Frustrating spins 1 on a fan of 3 triangles

All 5 sites have spin s = 1. H = Σ J Sᵢ·Sⱼ over 7 bonds:
J = 2 on 1–5, 2–5, 3–5, 4–5
J = −1 on 1–2, 3–4
J = x on 2–3
As x rises from 0, bound the first point x* at which the ground state's total spin changes.

Bounds are rounded outwards (lower ones down, upper ones up), and the intercepts and slopes of the states' lines are rounded up. Percentages come from the printed bounds.

Write H = A + xB. For x ≤ 0, Lieb–Mattis applies to the sublattices {1,2,3,4} and {5}, of spins 4×1 = 4 and 1, so S = 3. Let E be the lowest energy with S = 3, and F that of the other 5 sectors. Certified diagonalization (<0.1 s) gives, at x = 0:
S | multiplets | energy ≥ | slope ⟨B⟩ ≤
0 | 6 | −6.001 | −1.249
1 | 15 | −8.001 | −0.749
2 | 15 | −10.001 | 0.001
3 | 10 | −12.001 | 1.001
4 | 4 | −4.001 | 1.001
5 | 1 | 5.999 | 1.001

Split B into solvable pieces:
  S₂·S₃ ≥ −1×(1 + 1) = −2
So B ≥ −2. By Weyl, F ≥ −10.001 − 2x while E's state at x = 0 gives E ≤ −11.999 + 1.001x, so x* ≥ 1.998/3.001 ≥ 0.665.

E and F are concave, so they lie above their chords and below their states' lines ⟨A⟩ + x⟨B⟩. The spin holds while one of E's lines is under F's chords, and has changed once one of F's lines is under E's chords. A coarse scan first finds the spin changed at x = 1.5, so start there.
x = 1.5: E ≥ −10.501 with line −11.999 + 1.001x, and F ≥ −10.803 (S = 2) with line −9.554 − 0.832x.
  −11.999 + 1.001x minus F's chord is −1.998 at 0 and 0.3055 at 1.5, so x* ≥ 1.5×1.998/2.3035 ≥ 1.301.
  −9.554 − 0.832x minus E's chord is 2.447 at 0 and −0.301 at 1.5, so x* ≤ 1.5×2.447/2.748 ≤ 1.336.
x = 1.32: E ≥ −10.681 with line −11.999 + 1.001x, and F ≥ −10.657 (S = 2) with line −9.603 − 0.797x.
  [0, 1.32] is safe: at worst, at 1.32, −10.677 < −10.657.
  −11.999 + 1.001x minus F's chord is −0.02068 at 1.32 and 0.3055 at 1.5, so x* ≥ 1.32 + 0.18×0.02068/0.32618 ≥ 1.3314.
  −9.603 − 0.797x minus E's chord is 0.02596 at 1.32 and −0.2975 at 1.5, so x* ≤ 1.32 + 0.18×0.02596/0.32346 ≤ 1.3345.

So 1.3314 ≤ x* ≤ 1.3345. The width is 0.23% of the lower end, and Weyl's bound reached 50% of that end. To first order in x, S = 2 would cross at (−10.001 + 12.001)/(1.001 − 0.001) ≈ 2.00. Classical spins start to cant near 1.33. Further diagonalization finds a ground state with S = 2 at x = 1.34, 1.5 and 2; S = 1 at x = 3, 5 and 10.